The monomer–dimer gas on a three-dimensional net with coordination 4 and 6

The infinite net has sites A, B and C in each cell (r₁,r₂,r₃). The bonds are A–A(0,1,0), A–B, A–B(1,0,0), A–B(0,−1,0), A–C(0,0,−1), B–B(0,1,0), B–C, C–C(0,1,0) and their translates, where a bare letter means cell 0. Dimers cover bonds, no two sharing a site, with activity z = 1/4. Bound the pressure p = lim (ln Z)/N per site.

Bounds are rounded outwards (lower ones down, upper ones up). Gaps and percentages come from the printed numbers.

By Heilmann–Lieb the matching polynomial's roots are real, with squares x ≤ 4(6 − 1) = 20. So p is the mean of g(x) = ½ ln(1 + (1/4)x), whose derivatives alternate in sign. By Godsil, ⟨xᵏ⟩ counts closed walks of length 2k on the tree of self-avoiding paths.

From A or B, the paths of 1, 2, … steps number 6, 28, 120, 502, 2100, and the closed walks of 2, 4, … steps 6, 6² + 5×5 + 3 = 64, 6³ + 2×6×28 + 5×5² + 3² + 120 = 806, then 10996 and 157292.
From C, the paths of 1, 2, … steps number 4, 16, 76, 336, 1432, and the closed walks of 2, 4, … steps 4, 4² + 2×5 + 2×3 = 32, 4³ + 2×4×16 + 2×5² + 2×3² + 76 = 336, then 4096 and 54592.
With two rings of 3 bonds per cell, the mean first departs from that on the tree of all non-reversing paths at k = 3: 1960/3 − 6×2/3 = 1948/3.

For k = 0, 1, …, the moments mₖ = ⟨xᵏ⟩ begin 1, 16/3, 160/3, 1948/3, 8696, 369176/3, 5413480/3, 27124268. The means of (20 − x)xᵏ begin 44/3, 160/3, 1252/3, 12872/3, 152584/3, 656680.

A Gauss, Radau or Lobatto rule replaces the spectrum by a few weighted nodes with the same moments up to order K, fixing none, one or both ends of x's range as nodes. The others are the roots of a polynomial that is orthogonal under the weight which vanishes at those ends. The rule integrates a Hermite interpolant of g, whose remainder has one sign, so rules with a node at 0 give lower bounds and the others upper bounds.
K = 1: Lobatto gives (11/15) g(0) + (4/15) g(20), so p ≥ 0.238.
   Gauss gives g(16/3), so p ≤ 0.424.
K = 2: Radau gives (7/15) g(0) + (8/15) g(10), so p ≥ 0.334.
   Radau gives (121/135) g(40/11) + (14/135) g(20) ≈ 0.290 + 0.093, so p ≤ 0.383.
K = 3: Lobatto gives 0.3925 g(0) + 0.55982 g(313/40) + (116/2435) g(20) ≈ 0 + 0.303 + 0.043, so p ≥ 0.346.
   Gauss, from the roots of 56x² − 821x + 1392, gives 0.6858 g(1.957) + 0.3142 g(12.70) ≈ 0.137 + 0.225, so p ≤ 0.362.
K = 4: Radau, from the roots of 348x² − 6608x + 23711, gives 0.2964 g(0) + 0.49533 g(4.8032) + 0.20826 g(14.185) ≈ 0 + 0.19536 + 0.15768, so p ≥ 0.3530.
   Radau, from the roots of 1843x² − 22878x + 30751, gives 0.6155 g(1.534) + 0.36181 g(10.88) + 0.022643 g(20) ≈ 0.0999 + 0.2377 + 0.0203, so p ≤ 0.3579.
K = 5: Lobatto, from the roots of 30751x² − 518606x + 1584174, gives 0.2654 g(0) + 0.4733 g(4.006) + 0.250541 g(12.8582) + 0.01078 g(20) ≈ 0 + 0.16421 + 0.18021 + 0.00966, so p ≥ 0.3540.
   Gauss, from the roots of 21085x³ − 491806x² + 2777106x − 2272772, gives 0.4949 g(0.9820) + 0.3552 g(7.294) + 0.149949 g(15.0486) ≈ 0.05432 + 0.18434 + 0.11701, so p ≤ 0.3557.
K = 6: Radau, from the roots of 568193x³ − 15737150x² + 122005914x − 230499814, gives 0.2177 g(0) + 0.4087 g(2.796) + 0.26001 g(9.3034) + 0.11358 g(15.598) ≈ 0 + 0.10831 + 0.15623 + 0.09025, so p ≥ 0.35479.
   Radau, from the roots of 6306737x³ − 133948460x² + 667352886x − 460302466, gives 0.45325 g(0.81927) + 0.35693 g(6.3170) + 0.18468 g(14.103) + 0.0051397 g(20) ≈ 0.04223 + 0.16910 + 0.13941 + 0.00460, so p ≤ 0.35534.

Gaps are relative to the last row's midpoint, p ≈ 0.355, and K = 9 is skipped.
K | p ≥ | p ≤ | gap/p
6 | 0.35479 | 0.35534 | 0.15%
7 | 0.35490 | 0.35510 | 0.056%
8 | 0.354992 | 0.355060 | 0.019%
10 | 0.3550166 | 0.3550254 | 0.0025%
11 | 0.3550184 | 0.3550216 | 0.00090%
These rules and 11 exact moments took 1 s. The Mayer series begins 2/3 − 5/6 + 487/288 − 1087/256 ≈ −2.722, with growing terms. Over a range of z, K = 8 gives:
z | p ≥ | p ≤
1/16 | 0.131146 | 0.131147
1/8 | 0.222993 | 0.222997
1/4 | 0.354992 | 0.355060
1/2 | 0.52861 | 0.52935
1 | 0.7398 | 0.7441
5/2 | 1.062 | 1.084

The covered share of the sites is ρ = ⟨zx/(1 + zx)⟩. Its derivatives in x alternate too, and the rules without the top node are Padé approximants. These are the first few.
ρ ≤ 16z/(3 + 16z) ≤ 0.5715
ρ ≥ 16z/(3 + 30z) ≥ 0.3809
ρ ≤ (896z + 4176z²)/(168 + 2463z + 4176z²) ≤ 0.4643
ρ ≥ (5568z + 50048z²)/(1044 + 19824z + 71133z²) ≥ 0.4327
ρ ≤ (337360z + 4495296z² + 6818316z³)/(63255 + 1475418z + 8331318z² + 6818316z³) ≤ 0.4454
K = 11 gives 0.441799 ≤ ρ ≤ 0.441833. The Bethe approximation, which ignores rings, gives p ≈ 0.35529, and that lies 0.076% of p above the upper bound.